Is there a bond in the 5gφ state of NH⁷⁺?

An electron in ℝ³ has H = −½Δ − 7/r_A − 1/r_B in atomic units, with A and B fixed R apart. In ξ = (r_A+r_B)/R and η = (r_B−r_A)/R, the level that becomes 5g in the united atom, 5gφ, has axial angular momentum m = 3, no node in ξ and one node in η. With its energy E(R), does W = E + 7/R have a well, or dip under its limit at infinite R?

Bounds are rounded outwards (lower ones down, upper ones up), with distances after "good to" rounded up. The percentage and the limit on t come from the printed numbers, and are rounded down.

4fφ and 5gφ never cross, so at large R they end at −49/32 (n = 4 on A) and −49/50 (n = 5 on A), 5gφ with parabolic numbers n₁ = 0, n₂ = 1. There W ≈ −49/50 + 6/R − 15/(14R²) + 225/(49R³) (uncertified), which repels at long range through the charges 1 and 6 of the fragments.

With E = −2p²/R², 2r_Ar_B(H−E) is the sum of X = −∂(ξ²−1)∂ + 9/(ξ²−1) + p²(ξ²−1) − 8Rξ on ξ > 1 and Y = −∂(1−η²)∂ + 9/(1−η²) + p²(1−η²) − 6Rη on |η| < 1. X's lowest eigenvalue α and Y's second β grow with p and cancel at the level, so 5gφ lies above a trial energy exactly when α + β > 0 there. On Laguerre and Legendre series, X and Y are diagonal plus a sum of squares. Dropping the squares beyond a cut gives exact floors under α and β, and zeroing the coefficients beyond it gives ceilings. At R = 47.9, cuts at N Laguerre and L Legendre terms give:
N | L | W ≥ | W ≤ | above −49/50?
2 | 15 | −1.452 | −0.757 | undecided
2 | 17 | −1.089 | −0.810 | undecided
2 | 19 | −0.996 | −0.839 | undecided
2 | 21 | −0.884 | −0.851 | yes
2 | 24 | −0.857 | −0.854 | yes
2 | 27 | −0.856 | −0.855 | yes

By the virial theorem the product RE falls as R grows, with slope −⟨−½Δ⟩. So a floor under E at R keeps W ≥ −49/50 inwards as far as (RE + 7)/(−49/50). From R = 60:
E(60) ≥ −0.997, so RW ≥ 60×(−0.997) + 7 = −52.82, good to 53.9.
E(53.9) ≥ −0.999, so RW ≥ 53.9×(−0.999) + 7 = −46.8461, good to 47.9.
E(47.9) ≥ −1.01, so RW ≥ 47.9×(−1.01) + 7 = −41.379, good to 42.3.
E(42.3) ≥ −1.01, so RW ≥ 42.3×(−1.01) + 7 = −35.723, good to 36.5.
E(36.5) ≥ −1.01, so RW ≥ 36.5×(−1.01) + 7 = −29.865, good to 30.5.
E(30.5) ≥ −1.02, so RW ≥ 30.5×(−1.02) + 7 = −24.11, good to 24.7.
E(24.7) ≥ −1.03, so RW ≥ 24.7×(−1.03) + 7 = −18.441, good to 18.9.
E(18.9) ≥ −1.04, so RW ≥ 18.9×(−1.04) + 7 = −12.656, good to 13.
E(13) ≥ −1.07, so RW ≥ 13×(−1.07) + 7 = −6.91, good to 7.1.
E(7.1) ≥ −1.13, so RW ≥ 7.1×(−1.13) + 7 = −1.023, good to 1.1.
E(1.1) ≥ −1.28, so RW ≥ 1.1×(−1.28) + 7 = 5.592, which isn't negative.
These 11 steps (0.1 s) prove W ≥ −49/50 for all R ≤ 60. They exclude neither a well above −49/50 nor one beyond 60. The 6/R alone would allow steps of 6/(49/50) ≈ 6.12; the first is 6.1, and the shortest but the last 5.6.

At R = 47.9, E ≤ −1.0012 lies at least 0.0212 under −49/50, which is at least 14.5% of the repulsion 7/47.9. Multiplying both charges by t and dividing R by t multiplies E by t² and the repulsion by t³, so 5gφ would dip under its limit for t < 0.145.